Grand potential of free fermions on the dual bow-tie lattice at T = 1/2

The infinite dual bow-tie lattice has sites A, B and C in each cell (r₁,r₂). The bonds are A–B, A–B(1,0), A–C(0,−1), B–C, B–C(−1,0) and their translates, where a bare letter means cell 0. Spinless fermions hop with the one-particle matrix h, whose elements are −1 on every bond, with site energies −1 measured from the chemical potential. With Boltzmann's constant 1, bound W = −1/2 − T ln 2 − Ω, where Ω is the grand potential per site.

Bounds are rounded outwards (lower ones down, upper ones up), and the gaps between them come from the printed numbers.

Over h's eigenvalues ε, Ω = ⟨ε⟩/2 − T⟨ln 2cosh(ε/2T)⟩. So W is the mean of g(x) = (1/2) ln cosh(√x) over the spectrum of x = h². As a sum of T ln(1 + x/ν²) over Matsubara frequencies ν, g has derivatives of alternating sign. The absolute entries of h map the site weights (4, 5, 4) to (18, 21, 18), at most 9/2 times as much, so x ≤ 81/4.

Summing the squares in a row of hᵏ gives the diagonal of h²ᵏ.
At A and C, h²: 4×1² = 4; h⁴: 4² + 4×2² + 6×1² = 38; h⁶: 3×10² + 8² + 6² + 6×3² + 6×2² + 4×1² = 482; h⁸: 38² + 2×32² + 28² + 24² + 2×17² + 4×16² + 6×8² + 4×4² + 4×3² + 5×2² + 4×1² = 6962.
At B, h²: 5×1² = 5; h⁴: 5² + 6×2² + 4×1² = 53; h⁶: 13² + 4×10² + 2×6² + 4×3² + 6×2² + 4×1² = 705; h⁸: 53² + 4×32² + 2×30² + 4×16² + 6×8² + 6×4² + 8×3² + 4×1² = 10285.

For k = 0, 1, …, the moments mₖ = ⟨xᵏ⟩ begin 1, 13/3, 43, 1669/3, 24209/3, 124271, 1986551, 97797713/3. The means of (81/4 − x)xᵏ begin 191/12, 179/4, 3773/12, 38353/12, 156559/4, 2119747/4.

A Gauss, Radau or Lobatto rule replaces the spectrum by a few weighted nodes with the same moments up to order K, fixing none, one or both ends of x's range as nodes. The others are the roots of a polynomial that is orthogonal under the weight which vanishes at those ends. The rule integrates a Hermite interpolant of g, whose remainder has one sign, so rules with a node at 0 give lower bounds and the others upper bounds.
K = 1: Lobatto gives (191/243) g(0) + (52/243) g(81/4), so W ≥ 0.407.
   Gauss gives g(13/3), so W ≤ 0.702.
K = 2: Radau gives (218/387) g(0) + (169/387) g(129/13), so W ≥ 0.536.
   Radau gives 0.9127 g(537/191) + 0.08727 g(81/4) ≈ 0.465 + 0.166, so W ≤ 0.631.
K = 3: Lobatto gives 0.4715 g(0) + 0.4816 g(3773/537) + 0.04688 g(81/4) ≈ 0 + 0.4726 + 0.0892, so W ≥ 0.561.
   Gauss, from the roots of 109x² − 1665x + 2528, gives 0.7787 g(1.710) + 0.2213 g(13.57) ≈ 0.267 + 0.331, so W ≤ 0.598.
K = 4: Radau, from the roots of 632x² − 12427x + 42175, gives 0.3675 g(0) + 0.4885 g(4.361) + 0.1440 g(15.30) ≈ 0 + 0.344 + 0.232, so W ≥ 0.576.
   Radau, from the roots of 216137x² − 2649661x + 3180016, gives 0.71324 g(1.3485) + 0.2608 g(10.91) + 0.02600 g(81/4) ≈ 0.2003 + 0.3405 + 0.0495, so W ≤ 0.591.
K = 5: Lobatto, from the roots of 795004x² − 13438835x + 37642339, gives 0.3250 g(0) + 0.48771 g(3.5440) + 0.172451 g(13.3601) + 0.014859 g(81/4) ≈ 0 + 0.29563 + 0.25546 + 0.02828, so W ≥ 0.5793.
   Gauss, from the roots of 23251x³ − 568483x² + 3251720x − 2581324, gives 0.6102 g(0.9434) + 0.28598 g(7.2298) + 0.103834 g(16.2766) ≈ 0.12573 + 0.28602 + 0.17349, so W ≤ 0.5853.

Gaps are relative to the last row's midpoint, W ≈ 0.582, and some odd K are skipped.
K | W ≥ | W ≤ | gap/W
6 | 0.5811 | 0.5838 | 0.46%
7 | 0.5816 | 0.5828 | 0.21%
8 | 0.58207 | 0.58257 | 0.086%
10 | 0.582257 | 0.582357 | 0.017%
12 | 0.582287 | 0.582309 | 0.0038%
14 | 0.5822941 | 0.5822985 | 0.00076%
16 | 0.58229564 | 0.58229658 | 0.00016%
17 | 0.58229582 | 0.58229626 | 7.6×10⁻⁵%
These rules and 20 exact moments took 0.2 s. The high-temperature series begins 13/12 − 43/24 + 1669/270 − 411553/15120 ≈ −21.75, with growing terms. Over a range of T, K = 8 gives:
T | W ≥ | W ≤
2 | 0.247602 | 0.247603
1 | 0.413554 | 0.413558
1/2 | 0.58207 | 0.58257
1/4 | 0.7023 | 0.7092
1/8 | 0.768 | 0.789

The derivatives of ½√x tanh(√x/2T) and of √x alternate too. At K = 17, the first gives the energy −1.2992141 ≤ ⟨H − μN⟩ ≤ −1.2992086 per site, hence for the entropy s = (⟨H − μN⟩ − Ω)/T, 0.259310 ≤ s ≤ 0.259323. The second gives −1.364 ≤ Ω ≤ −1.351 at T = 0.